Raising a lower bound with batches of operators: 8 electrons in 7 orbitals of fluoroacetylene with its C1–H bond stretched to 2.45 Å

Fluoroacetylene (C₂HF, SMILES C#CF, with its heavy atoms numbered from the left), with its C1–H bond stretched from 1.05 to 2.45 Å. It lies along z. Bond lengths in Å: C1–C2 1.19. We keep 8 electrons in 7 localized RHF/6-31G* orbitals, and freeze the other 14. Filled in the mean field: 1 = σ(C1–H), 2 = px(F), 3 = πx(C1–C2), 4 = πy(C1–C2). Empty: 5 = πx*(C1–C2), 6 = πy*(C1–C2), 7 = σ*(C1–H).

Let a_p and b_p remove an up and a down electron from orbital p, and E_pq = a_p†a_q + b_p†b_q. Then H = Σ h_pq E_pq + ½ Σ (pq|rs) (E_pq E_rs − δ_qr E_ps) is defined by these rounded integrals, with h_pq = h_qp and (pq|rs) = (qp|rs) = (rs|pq). Any others are set to zero. That can drop small repulsion integrals. With that and the rounding, this H is only a model of the active space. Energies are in millihartree.
h11 = −2439, h22 = −3009, h33 = −2986, h44 = −2983, h55 = −2663, h66 = −2674, h77 = −2117, h17 = −558, h23 = −68, h25 = 28, h35 = 12, h46 = 5
(11|11) = 453, (11|22) = 155, (11|33) = 315, (11|44) = 315, (11|55) = 331, (11|66) = 331, (11|77) = 444, (22|22) = 886, (22|33) = 280, (22|44) = 276, (22|55) = 325, (22|66) = 316, (22|77) = 141, (33|33) = 500, (33|44) = 458, (33|55) = 493, (33|66) = 457, (33|77) = 275, (44|44) = 500, (44|55) = 457, (44|66) = 493, (44|77) = 275, (55|55) = 515, (55|66) = 475, (55|77) = 288, (66|66) = 515, (66|77) = 288, (77|77) = 507
(13|13) = 18, (14|14) = 18, (15|15) = 30, (16|16) = 30, (17|17) = 179, (23|23) = 5, (25|25) = 30, (26|26) = 2, (34|34) = 21, (35|35) = 135, (36|36) = 14, (37|37) = 10, (45|45) = 14, (46|46) = 135, (47|47) = 10, (56|56) = 20, (57|57) = 19, (67|67) = 19
(11|17) = 53, (11|23) = −15, (11|25) = −25, (11|35) = 88, (11|46) = 88, (22|17) = 36, (22|23) = 14, (22|25) = 113, (22|35) = −77, (22|46) = −74, (33|17) = 115, (33|23) = −4, (33|25) = −32, (33|35) = −4, (33|46) = −4, (44|17) = 115, (44|23) = −3, (44|25) = −27, (44|35) = −4, (44|46) = −4, (55|17) = 126, (55|25) = −27, (55|35) = −9, (55|46) = −8, (66|17) = 126, (66|25) = −23, (66|35) = −8, (66|46) = −9, (77|17) = −41, (77|23) = −12, (77|25) = −21, (77|35) = 71, (77|46) = 71
(12|13) = −3, (12|15) = −4, (12|37) = −2, (12|57) = −3, (13|15) = 21, (13|27) = −2, (13|37) = 13, (13|57) = 16, (14|16) = 21, (14|47) = 13, (14|67) = 16, (15|27) = −3, (15|37) = 14, (15|57) = 23, (16|47) = 14, (16|67) = 23, (17|23) = −8, (17|25) = −12, (17|35) = 45, (17|46) = 45, (23|35) = −22, (23|46) = −17, (24|36) = −2, (24|45) = −2, (25|35) = −8, (25|46) = −8, (26|34) = −3, (26|56) = −2, (27|37) = −2, (27|57) = −2, (34|56) = 18, (35|46) = 107, (36|45) = 14, (37|57) = 12, (47|67) = 12

E₀ is the lowest energy of this finite-basis H for 8 electrons with total spin 0. ⟨H⟩ is linear in the moments γ_pq = ⟨E_pq⟩ and Γ(pq|rs) = ⟨E_pq E_rs⟩ − δ_qr γ_ps, the spin-free one- and two-electron reduced density matrices (RDMs). As H is real, we can take the state to be real, with γ_pq = γ_qp and Γ(pq|rs) = Γ(rs|pq) = Γ(qp|sr). Minimizing ⟨H⟩ over all values of the moments that meet a chosen set of necessary conditions is a semidefinite program, and gives a lower bound (the variational 2-RDM method, or bootstrap).

Our operators are the excitations E_pq, the triplet excitations M_pq = √6 b_p†a_q, the singlet pairs S_pq = b_q a_p + b_p a_q, the triplet pairs T_pq = √6 a_q a_p, the hole pairs S† and T†, and c_p = √2 a_p and c†. The square roots only clear fractions. Averaging a state over all directions of its spin leaves γ and Γ unchanged, so we always do so, for trial states too. Then γ and Γ determine the averages of our operators' products.

The N-representability conditions that we impose are:
- Sum rules, two for the number of electrons and one for the total spin: Σ γ_pp = 8, Σ_r Γ(pq|rr) = 7γ_pq and Σ_r Γ(pr|rq) = −2γ_pq.
- Box bounds: 0 ≤ γ_pp ≤ 2, 0 ≤ Γ(pp|qq) ≤ 4, and any other γ is within ±1 and Γ within ±2.
- ⟨A†A⟩ ≥ 0 for each single operator A above.
- The square O†O has ⟨O†O⟩ ≥ 0 for every real combination O of the operators in a chosen basis, so that their moment matrix ⟨A†B⟩ is positive semidefinite. It has a block for each type of operator, and the constant 1 counts as type E. Complete blocks give the P (S, T), Q (S†, T†) and G (E, M) conditions.

This H is small enough to diagonalize, so we do that first. To make a trial state, we take the main kets of the exact lowest state, and optimize and round their amplitudes. This trial state, which we don't normalize, gives an upper bound. In its kets, pq creates the singlet pair a_p†b_q† + a_q†b_p†, and pp creates a_p†b_p†.
ψ = 200|11 22 33 44⟩ − 91|22 33 44 77⟩ − 26|11 22 33 66⟩ − 26|11 22 44 55⟩ − 22|17 22 33 44⟩ + 13|13 22 44 57⟩ + 12|14 22 33 67⟩ + 12|22 33 66 77⟩ + 12|22 44 55 77⟩ − 10|11 22 35 46⟩ + 7|11 22 55 66⟩ + 6|11 22 34 56⟩ + 5|22 35 46 77⟩ − 3|11 23 44 55⟩ − 3|11 33 44 55⟩ + 3|17 22 33 46⟩ + 3|17 22 33 66⟩ + 3|17 22 35 44⟩ + 3|17 22 44 55⟩ − 3|22 34 56 77⟩ − 3|22 55 66 77⟩ − 2|12 33 44 57⟩ − 2|13 22 57 66⟩ − 2|14 22 55 67⟩ + |17 22 35 46⟩
Its energy is U ≈ −13577.869, and its correlation energy, counted from its first ket, is 155. The orbitals hold 1.63, 2.00, 1.94, 1.94, 0.07, 0.06 and 0.37 electrons, each rounded separately. By the gap we mean U minus the lower bound, and by a gain or loss a rise or fall of the lower bound. We also solve with complete blocks beforehand, and use that bound and E₀ to judge our progress and decide when to stop.

We start from the 127 operators that come nearest to annihilating ψ, and add 10 by a quick search that, after each solve, takes the candidate with the highest estimated gain per operator. That gives this basis:
Block E: all but E12, E13, E22, E33, E44, E51, E54, E57, E61, E62, E67, E71, E72, E73 and E74
Block M: all but M12, M13, M14, M17, M51, M52, M53, M54, M57, M61, M62, M63, M64, M67, M71, M72, M73 and M74
Block S: all but S12, S13, S22, S23, S24, S27, S33, S34, S37, S44 and S47
Block S†: all but S11†, S15†, S16†, S55†, S56†, S57†, S66†, S67† and S77†
Block T: all but T12, T13, T14, T23, T24, T27, T34, T37 and T47
Block T†: all but T15†, T16†, T56†, T57† and T67†
Block c: c5, c6, c7
Block c†: c1†, c2†, c3†, c4†
The bound is then −13996.

For a large molecule, one solve for each operator is too slow, so here we add batches of up to 8. A candidate is an operator or small group that would give its block a negative eigenvalue at the minimizer, and its square is that of the lowest eigenvector. In each round we shortlist up to 80 candidates, by cheap estimates that use ψ. Choices are made before rounding, and ties or very near ties are broken arbitrarily. Gains, losses and computed bounds follow from the rounded gaps, so a very small gain or loss shows as zero. Moments, matrix entries, weights and other diagnostics are each rounded from unrounded values, so they can disagree in the last digits, or show as zero when small. Numbers are computed in floating point unless they are called proved. Proved bounds are rounded outwards, and the windows between them come from the printed numbers, as do percentages. By the minimizer we mean the optimal moments, taken near their analytic centre if they aren't unique.

If a square averages to −v at the minimizer, forcing it up to zero should raise the bound by about kv²/2, where k is its stiffness. A new operator often gains more than that, since it allows other squares too. One extra solve gives the stiffness of every square: 1/k = gᵀ(∇²Φ)⁻¹g, where g is the gradient of that average with respect to the independent moments, and Φ = −μ Σ log det is the interior-point solver's barrier, summed over the blocks and scalar inequalities, at the central path's point with μ = gap/200.

Candidates can overlap, if they push the minimizer the same way. With C_ij = g_iᵀ(∇²Φ)⁻¹g_j, the overlap of two is C_ij/√(C_ii C_jj), and a batch's joint estimate is the maximum of w·v − wᵀCw/2 over weights w ≥ 0. We fill batches in several ways: by violation per operator, by estimate per operator, by whatever adds most to the joint estimate per operator, and by estimate within each of the two most promising blocks, if that gives a full batch that is new. To offset the factors √6, we divide the violations in blocks M, T and T† by 3 before comparing them. We then solve again for each batch and keep the best. The gains of single candidates and pairs are shown only for comparison, and the pairs are mostly those with the lowest and highest overlaps.

The dual solution is a certificate: it writes ⟨H⟩ as the bound plus nonnegative terms, such as weighted squares. A term's slack is its value in ψ, so the slacks add up to the gap and show where the bound, or ψ, falls short. In a tight certificate, an operator's square can therefore have a large weight only if the operator nearly annihilates ψ. A certificate's split into squares isn't unique, so squares that we quote in different places can come from different splits.

Round 1. The gap is 418.
Slack in each block or other part of the certificate, leaving out any that rounds to zero: box bounds 265, E 109, M 4, S 23, S† 11, T 3, T† 3.
Terms with most slack, taking at most one from each block: the square of E17 + 0.63 E35 + 0.61 E46 + 0.52 E53 + … with weight 93 has 74; 32(2 + Γ(13|57)) has 60.
The candidates in any of the batches:
add | lowest eigenvector of the enlarged matrix | eigenvalue −v | eigenvector's square in ψ | k | kv²/2 | gain
E12 | 0.7 E12 − 0.5 E75 − 0.5 E31 + … | −2.5 | 0.19 | 20 | 63 | 23
E13 | 0.7 E13 + 0.4 E75 − 0.4 E21 + 0.4 E31 + … | −3.1 | 0.13 | 43 | 207 | 106
E51 | 0.6 E51 − 0.6 E27 + 0.5 E37 + 0.06 E31 + … | −2.2 | 0.53 | 33 | 80 | 53
E54 | 0.8 E45 + 0.6 E54 + 0.2 E36 + 0.1 E63 + … | −1.3 | 0.61 | 90 | 76 | 30
E57 | 0.7 E57 − 0.5 E21 + 0.5 E31 + … | −2.4 | 0.09 | 32 | 92 | 56
E71 | 0.6 E17 + 0.6 E71 + 0.4 E35 + 0.2 E53 + … | −0.75 | 0.18 | 310 | 87 | 85
E73 | 0.7 E73 + 0.4 E15 − 0.4 E27 + 0.4 E37 + … | −2.9 | 0.61 | 23 | 97 | 77
E74 | 0.8 E47 + 0.6 E74 + 0.08 E16 − 0.03 E14 + … | −1.5 | 0.63 | 40 | 45 | 17
M13 | 0.7 M13 + 0.5 M21 − 0.5 M31 − 0.1 M75 + … | −7.9 | 0.52 | 3.9 | 122 | 81
M71 | 0.6 M71 − 0.6 M35 + 0.5 M25 + 0.2 M77 + … | −5.1 | 1.5 | 9.2 | 120 | 82
S12 | 0.8 S57 − 0.6 S12 + … | −1.6 | 0.56 | 18 | 23 | 12
S13 | 0.8 S57 + 0.6 S13 + 0.04 S15 | −2.1 | 0.43 | 74 | 163 | 64
S22 | 0.8 S66 + 0.5 S22 + 0.1 S55 + … | −2.6 | 1.2 | 1.1 | 4 | 5
S23 | 0.6 S23 − 0.6 S77 − 0.5 S11 + … | −4.8 | 1.0 | 3.4 | 39 | 19
S27 | 0.8 S15 − 0.6 S27 + … | −1.6 | 0.17 | 18 | 23 | 11
S33 | 0.6 S33 + 0.6 S77 + 0.5 S11 + 0.1 S55 + … | −4.2 | 1.5 | 19 | 168 | 55
S37 | 0.8 S15 + 0.6 S37 + 0.04 S57 | −1.5 | 0.11 | 95 | 107 | 53
S44 | 0.6 S44 + 0.6 S55 + 0.5 S77 + 0.2 S11 + … | −4.4 | 1.4 | 15 | 145 | 57
S11† | 0.7 S11† + 0.5 S33† − 0.5 S23† + 0.1 S44† + … | −5.4 | 0.32 | 8.8 | 128 | 59
S57† | 0.7 S57† + 0.6 S13† − 0.5 S12† + 0.03 S37† + … | −2.9 | 0.55 | 29 | 122 | 68
S77† | 0.7 S77† + 0.4 S44† + 0.4 S33† − 0.4 S23† + … | −6.0 | 1.3 | 5.5 | 99 | 67
T15† | 0.6 T15† + 0.6 T37† − 0.6 T27† − 0.03 T13† + … | −2.1 | 0.32 | 25 | 55 | 58
Some pairs of them:
one | other | overlap | gain from both
E13 | S13 | 0.05 | 166
M13 | S11† | 0.94 | 91
S12 | S57† | 0.85 | 69
S13 | S37 | −0.28 | 122
The batches:
filled by | candidates | sum of estimates | joint estimate | gain
most violated | S77†; S11†; S23; S44; S33; E13; S57†; E73 | 1005 | 640 | 307
highest estimates | E13; S33; S13; S44; S11†; M13; S57†; M71 | 1175 | 706 | 285
best joint estimate | E13; S44; S33; S13; S37; T15†; E51; E73 | 1022 | 1010 | 283
block S only | S33; S13; S44; S37; S23; S27; S12; S22 | 672 | 808 | 290
block E only | E13; E73; E57; E71; E54; E51; E12; E74 | 747 | 671 | 354
We keep E12, E13, E51, E54, E57, E71, E73 and E74.

Round 2. The gap is 63.5.
Terms with most slack: the square of E35 + 0.97 E46 + 0.44 E11 − 0.88 + … with weight 154 has 13; the square of S66 + 0.59 S55 + 0.43 S17 + 0.26 S11 + … with weight 29 has 4.4.
The off-diagonal moments that lower the minimizer's energy most, relative to ψ, are Γ(35|35) = −0.56 (−0.25 in ψ; coefficient 135 in ⟨H⟩, counting every term with this moment), γ17 = −0.062 (−0.095 in ψ; coefficient −1116 in ⟨H⟩) and Γ(46|46) = −0.52 (−0.25 in ψ; coefficient 135 in ⟨H⟩).
The candidates in any of the batches:
add | eigenvector | −v | in ψ | k | kv²/2 | gain
E33 | 0.5 E33 + 0.5 E17 + 0.4 E46 + 0.3 E55 + … | −0.068 | 0.027 | 330 | 0.8 | 2.3
E62 | 0.8 E26 + 0.5 E62 + … | −1.3 | 0.56 | 16 | 14 | 3.9
M53 | 0.9 M35 + 0.3 M46 − 0.3 M53 − 0.06 M25 + … | −0.49 | 0.18 | 27 | 3.2 | 6.2
M62 | 0.8 M26 − 0.5 M62 + … | −3.8 | 1.7 | 1.8 | 13 | 3.8
M64, M71 | 0.8 M46 + 0.5 M35 − 0.2 M71 − 0.2 M64 + … | −0.63 | 0.21 | 22 | 4.4 | 8.5
S12 | S57 − 0.2 S12 + 0.1 S15 | −0.062 | 0.076 | 95 | 0.2 | 0.1
S13 | S57 + 0.3 S13 + 0.05 S15 | −0.14 | 0.044 | 63 | 0.6 | 0.3
S22 | 0.8 S66 + 0.5 S22 + 0.1 S55 + 0.04 S11 + … | −2.5 | 1.2 | 4.0 | 13 | 5.9
S23 | 0.9 S55 + 0.3 S17 + 0.2 S66 − 0.05 S23 + … | −0.0042 | 0.067 | 380 | <0.1 | 0.1
S24 | S56 + 0.1 S26 + 0.1 S45 − 0.013 S24 + … | −0.00034 | 0.027 | 430 | <0.1 | 0.0
S33 | 0.9 S55 + 0.3 S33 + 0.3 S77 + 0.2 S66 + … | −0.38 | 0.14 | 53 | 3.8 | 8.0
S34 | S56 + 0.2 S34 + 0.05 S26 + 0.03 S36 + … | −0.060 | 0.010 | 160 | 0.3 | 0.7
S44 | 0.9 S66 + 0.3 S44 + 0.3 S55 + 0.2 S77 + … | −0.33 | 0.15 | 69 | 3.8 | 8.1
S11† | 0.5 S11† + 0.5 S44† + 0.5 S33† + 0.4 S17† + … | −0.23 | 0.15 | 13 | 0.3 | 1.5
S15† | 0.7 S27† − 0.7 S12† − 0.1 S13† + 0.07 S15† + … | −0.0015 | 0.0022 | 2500 | <0.1 | 0.0
S55† | 0.8 S33† + 0.5 S22† + 0.3 S55† + 0.2 S44† + … | −0.44 | 0.16 | 77 | 7.5 | 12.0
S56† | S34† + 0.2 S56† + 0.09 S36† + 0.06 S26† + … | −0.059 | 0.0095 | 220 | 0.4 | 1.3
S57† | 0.7 S13† − 0.5 S12† + 0.3 S57† + 0.2 S37† + … | −0.15 | 0.093 | 43 | 0.5 | 0.9
S66† | 0.8 S22† + 0.5 S66† + 0.2 S44† + 0.07 S33† + … | −2.7 | 1.0 | 4.3 | 16 | 9.8
S67† | 0.8 S47† − 0.6 S14† − 0.2 S67† | −0.0095 | 0.042 | 69 | <0.1 | 0.0
S77† | 0.7 S33† + 0.5 S44† − 0.4 S17† + 0.2 S77† + … | −0.061 | 0.090 | 50 | 0.1 | 0.3
Some pairs of them:
one | other | overlap | gain from both
E62 | M62 | 0.99 | 3.9
M62 | S66† | 0.99 | 9.8
S34 | S11† | 0.02 | 2.0
S55† | S56† | −0.39 | 15.5
The batches:
filled by | candidates | sum of estimates | joint estimate | gain
most violated | S66†; S22; E62; M62; S55†; S33; S44; S11† | 71.4 | 24 | 29.5
highest estimates | S66†; E62; M62; S22; S55†; S33; S44; M53 | 74.3 | 24 | 31.1
best joint estimate | S66†; S55†; S56†; S44; M64, M71; S33; E33 | 36.7 | 32 | 38.6
block S† only | S66†; S55†; S57†; S56†; S11†; S77†; S67†; S15† | 24.8 | 27 | 33.9
block S only | S22; S33; S44; S13; S34; S12; S23; S24 | 21.7 | 24 | 30.6
We keep E33, M64, M71, S33, S44, S55†, S56† and S66†. The sum E33 + E55 counts the electrons in πx(C1–C2) and πx*(C1–C2) together, and that number fluctuates much less than its parts: its variance is 0.0013 in ψ, against 0.094 for E33 alone. The new certificate has E33 in the square of E46 + 0.99 E55 + 0.96 E33 − 3.73 + …, with weight 24.

Round 3. The gap is 24.91.
The candidates in any of the batches:
add | eigenvector | −v | in ψ | k | kv²/2 | gain
E22 | 0.6 E46 − 0.4 E22 + 0.4 E17 + 0.4 E35 + … | −0.0027 | 0.0069 | 4300 | 0.02 | 0.34
E61 | 0.7 E16 + 0.6 E47 + 0.3 E41 + 0.2 E61 + … | −0.047 | 0.041 | 600 | 0.66 | 1.69
E67 | 0.8 E76 − 0.4 E16 + 0.3 E14 − 0.2 E67 + … | −0.014 | 0.033 | 580 | 0.06 | 0.24
E72 | 0.8 E15 − 0.3 E75 + 0.3 E37 − 0.04 E72 + … | −0.0021 | 0.034 | 390 | <0.01 | 0.05
M13 | 0.8 M21 + 0.6 M27 + 0.05 M31 + 0.04 M13 + … | −0.0011 | 0.0025 | 2200 | <0.01 | 0.00
M17 | 0.7 M17 + 0.4 M35 + 0.3 M77 − 0.3 M71 + … | −0.15 | 0.086 | 31 | 0.35 | 0.49
M51 | 0.8 M27 − 0.6 M15 + 0.2 M21 + 0.05 M51 + … | −0.0048 | 0.023 | 220 | <0.01 | 0.01
M52 | 0.6 M25 − 0.6 M46 − 0.4 M35 − 0.03 M52 + … | −0.0048 | 0.067 | 730 | 0.01 | 0.08
M53 | 0.8 M35 + 0.6 M46 − 0.2 M53 − 0.2 M71 + … | −0.16 | 0.056 | 290 | 3.7 | 4.01
M54 | 0.7 M24 + 0.6 M26 + 0.2 M36 − 0.03 M54 + … | −0.0012 | 0.0020 | 2100 | <0.01 | 0.01
M61 | 0.8 M16 − 0.5 M41 + 0.3 M47 − 0.1 M61 + … | −0.027 | 0.12 | 67 | 0.02 | 0.03
M72 | 0.7 M21 + 0.5 M15 + 0.5 M27 + 0.016 M72 + … | −0.00048 | 0.013 | 27 | <0.01 | 0.00
M73 | M15 − 0.3 M27 − 0.1 M75 − 0.1 M73 + … | −0.039 | 0.037 | 73 | 0.06 | 0.02
S13 | S57 + 0.2 S13 + 0.09 S15 | −0.077 | 0.023 | 130 | 0.39 | 0.12
S34 | S56 + 0.2 S34 − 0.07 S45 + … | −0.034 | 0.017 | 470 | 0.27 | 0.42
S11† | 0.6 S17† + 0.5 S44† + 0.4 S11† + 0.2 S46† + … | −0.10 | 0.060 | 70 | 0.35 | 1.63
S11†, S77† | 0.8 S11† + 0.4 S44† + 0.3 S77† + 0.2 S33† + … | −0.27 | 0.018 | 7.6 | 0.28 | 3.06
S57† | 0.9 S13† − 0.3 S12† + 0.2 S57† − 0.1 S37† + … | −0.041 | 0.030 | 60 | 0.05 | 0.04
T56† | 0.7 T24† − 0.7 T26† + 0.3 T34† + 0.015 T56† + … | −0.00093 | 0.0020 | 4000 | <0.01 | 0.01
Some pairs of them:
one | other | overlap | gain from both
E72 | M72 | −0.88 | 0.06
M51 | M73 | 0.67 | 0.04
M54 | S57† | −0.01 | 0.06
M72 | S11†, S77† | 0.83 | 3.06
The batches:
filled by | candidates | sum of estimates | joint estimate | gain
most violated | S11†, S77†; S13; M53; M17; E61; S57†; S34 | 5.70 | 4.4 | 9.37
highest estimates | M53; E61; S13; M17; S11†; S34; E67; M73 | 5.84 | 4.7 | 8.66
best joint estimate | M53; S11†; E61; S13; E22; E72; M72; T56† | 5.12 | 4.9 | 8.33
block M only | M53; M17; M73; M61; M52; M51; M54; M13 | 4.14 | 3.7 | 4.83
We keep E61, M17, M53, S13, S34, S11†, S57† and S77†. The new certificate has E61 in the square of E16 + 0.39 E47 + 0.31 E76 + 0.1 E61 + …, with weight 41, and its cross terms with E61 supply 8.1 of the coefficient 30 of Γ(16|16) in ⟨H⟩.

With 24 operators added, the bound is −13593.41 and the gap is 15.54. We stop here, because little is left to gain in this way.

Gains from completing one block: E → 0.51; M → 0.09; S → 0.21; S† → 0.00; T → 0.00; T† → 0.50.
Completing every block, which gives all of P, Q and G, would leave a gap of 14.30. Adding the T1 and T2 conditions as well, ⟨O†O + OO†⟩ ≥ 0 for every cubic O, would leave 2.856.

Call an orbital full if it holds over 1.5 electrons in ψ, empty if under 0.5, and otherwise half-full. This is what the bound loses when a whole class of operators is taken out of the basis, leaving aside the constant and any linear operators:
block | takes electrons from | puts them into | operators | loss
E | full | full | 14 | 209.7
E | empty | full | 12 | 778
E | full | empty | 10 | 612
E | empty | empty | 8 | 189.6
M | full | full | 13 | 0.30
M | empty | full | 12 | 6.66
M | full | empty | 3 | 6.43
M | empty | empty | 7 | 0.14
S | full, full | – | 6 | 7.79
S | empty, full | – | 9 | 6.57
S | empty, empty | – | 6 | 16.3
S† | – | full, full | 10 | 28.8
S† | – | empty, full | 10 | 9.08
S† | – | empty, empty | 5 | 10.12
T | empty, full | – | 9 | 1.07
T | empty, empty | – | 3 | 0.00
T† | – | full, full | 6 | 2.71
T† | – | empty, full | 10 | 3.05

The sum-of-squares certificate for the conditions that we chose, rounded to rational numbers and verified in exact arithmetic, proves E₀ ≥ −13593.42. These are some of its main squares:
weight | operator | slack
216 | E46 + 0.53 E35 + 0.38 E11 − 0.87 + … | 2.1
146 | E35 + 0.16 E11 + 0.16 E64 + 0.15 E53 + … | 0.8
122 | E77 − 0.88 E17 + 0.79 E11 − 2.02 + … | 0.5
28 | S77 − 0.67 S17 + 0.4 S11 + 0.18 S55 + … | 0.1
23 | M35 + 0.96 M46 − 0.34 M11 − 0.25 M77 + … | 0.6
10 | S11† + 0.46 S77† + 0.27 S46† + 0.24 S33† + … | 0.2
Since E46 puts an electron into the nearly full πy(C1–C2), it nearly annihilates ψ, and its square averages to only 0.068 there.
To see why E35 and E64 go together, note that E35|11 22 35 46⟩ = 2 E64|11 22 33 44⟩ and E35|11 22 34 56⟩ = −E64|11 22 33 44⟩. In ψ, |11 22 35 46⟩, |11 22 34 56⟩ and |11 22 33 44⟩ have amplitudes −10, 6 and 200, so they cancel in E35 + 0.13 E64. Its square averages to 0.036 in ψ, against 0.069 for E35 alone.
The sum E11 + E77 counts the electrons in σ(C1–H) and σ*(C1–H) together, and that number fluctuates much less than its parts: its variance is 0 in ψ, against 0.56 for E77 alone.

With the trial state, we have proved −13593.42 ≤ E₀ ≤ −13577.86, a window of 15.56, or 10% of ψ's correlation energy. Our earlier diagonalization gave E₀ ≈ −13579.91, so the lower bound is off by 13.51 and the upper by 2.05.